A donor with three different masses

The masses along x, y and z are 1, 1.25 and 10. In effective atomic units H = ½p_x² + 0.4p_y² + 0.05p_z² − 1/r. Enclose E, the second level with even parity under x → −x, even parity under y → −y and odd parity under z → −z, in the 3D continuum.

Bounds are rounded outwards (lower ones down, upper ones up). Gaps and percentages come from the printed numbers.

Lowering every inverse mass to 0.1 leaves a Coulomb level with n = 3, so E ≥ −1/(2·0.1·3²) ≥ −0.5556.

To prove E ≥ ε, show that H − ε has at most one negative eigenvalue. For a share t of the kinetic energy, write H − ε = [t(p² + λ²)/2 − 1/r] + W. The bracket is diagonal in the Sturmians, which are Coulomb functions with the common exponent λ and ⟨1/r⟩ = 1. Its entries are tλn − 1, with n = radial nodes + ℓ + 1, so only the first few are negative. W is a sum of squares ‖Xψ‖². Projecting each Xψ on a few Sturmians can only lower it, and leaves a finite matrix (Bazley–Fox).

Take t = 0.1, λ = 2.65 and ε = −0.3512, so that W = 0.45p_x² + 0.35p_y² + 0.000075. Drop the last term, which is positive. Let c₁ to c₈ be ψ's coefficients on (nℓ, abs(m)) = (2p, 0), (3p, 0), (4p, 0), (4f, 2), (4f, 0), (5p, 0), (5f, 2), (5f, 0). The bracket is nonnegative on all others, and on these it gives
  −0.47c₁² − 0.205c₂² + 0.06c₃² + 0.06c₄² + 0.06c₅² + 0.325c₆² + 0.325c₇² + 0.325c₈².
Projected on n ≤ 4, the term in p_x² adds
  0.4543(c₁ + (3/8)c₂ − (√10/10)c₃ − (√6/2)c₄ + (3√10/10)c₅ − (3√5/40)c₆ − (√3/4)c₇ + (3√5/20)c₈)²
  + 0.4472(c₂ − (√5/5)c₆ − (2√3/3)c₇ + (2√5/5)c₈)².
The term in p_y² adds
  0.3533(c₁ + (3/8)c₂ − (√10/10)c₃ + (√6/2)c₄ + (3√10/10)c₅ − (3√5/40)c₆ + (√3/4)c₇ + (3√5/20)c₈)²
  + 0.3478(c₂ − (√5/5)c₆ + (2√3/3)c₇ + (2√5/5)c₈)².
The sum has the diagonal 0.338, 0.704, 0.141, 1.27, 0.787, 0.507, 1.54, 1.05. Eliminating c₈ down to c₁ gives the pivots 1.05, 1.52, 0.381, 0.720, 1.14, 0.066, 0.026, −0.416. With only one negative pivot, E ≥ −0.3512.

Now every square is projected on n ≤ N + 1 and ℓ ≤ max ℓ + 1. The upper bound is Rayleigh–Ritz's on n ≤ N, with its own λ, and both are checked in interval arithmetic.
N | max ℓ | functions | λ | t | lower | upper | gap/binding | seconds, given λ
3 | 2 | 2 | 2.6 | 0.099 | −0.35 | −0.132 | 1.0 | 0.03
4 | 3 | 5 | 2.6 | 0.099 | −0.34 | −0.148 | 0.90 | 0.03
6 | 5 | 14 | 2.6 | 0.075 | −0.256 | −0.188 | 0.32 | 0.03
8 | 7 | 30 | 2.6 | 0.066 | −0.224 | −0.2050 | 0.089 | 0.02
11 | 10 | 70 | 2.6 | 0.063 | −0.2140 | −0.2109 | 0.015 | 0.03
15 | 11 | 154 | 2.6 | 0.062 | −0.21270 | −0.21209 | 0.0029 | 0.06
21 | 13 | 336 | 3 | 0.047 | −0.212442 | −0.212317 | 5.9e-4 | 0.2
29 | 16 | 672 | 3 | 0.047 | −0.212395 | −0.212365 | 1.4e-4 | 0.9
The binding energy obeys 0.212365 ≤ −E ≤ 0.212395, and relative gaps use its lower end. The earlier lower bounds fall short of the best upper one by 162% (heaviest mass) and 65% (the worked projection).

At N = 15 and ε = −0.21270, W = 0.469p_x² + 0.369p_y² + 0.019p_z² + 0.00314. Without the term in p_x², the bound is −0.38; without p_y², the bound is −0.36; without p_z², the bound is −0.271.

Keeping only the lowest angular momenta, at N = 15 and the same λ, with t searched afresh:
max ℓ | its weight in ψ at N = 29 (uncertified) | lower | upper
1 | 0.7725 | −0.33 | −0.132
3 | 0.1672 | −0.257 | −0.181
5 | 0.0441 | −0.227 | −0.201
7 | 0.0121 | −0.2161 | −0.2091
9 | 0.0031 | −0.21331 | −0.21143

The best Ritz function's moments (uncertified) are ⟨1/r⟩ ≈ 0.425, ⟨x²⟩ ≈ 3.86, ⟨y²⟩ ≈ 3.37, ⟨z²⟩ ≈ 4.85, ⟨p_x²⟩ ≈ 0.110, ⟨p_y²⟩ ≈ 0.128 and ⟨p_z²⟩ ≈ 2.13.

Other levels, bounded the same way:
sector | level | lower | upper | level − E ≥ | ≤
even in x, even in y, even in z | 1 | −1.00663 | −1.00641 | −0.79427 | −0.79401
even in x, odd in y, even in z | 1 | −0.20180 | −0.20177 | 0.01056 | 0.01063
even in x, odd in y, odd in z | 1 | −0.13316 | −0.13314 | 0.07920 | 0.07926
even in x, even in y, odd in z | 1 | −0.42196 | −0.42191 | −0.20960 | −0.20951

Varying the mass along z:
mass along z | binding at least | at most
3 | 0.11098 | 0.11099
7 | 0.17681 | 0.17684
10 | 0.21236 | 0.21240
14 | 0.25017 | 0.25074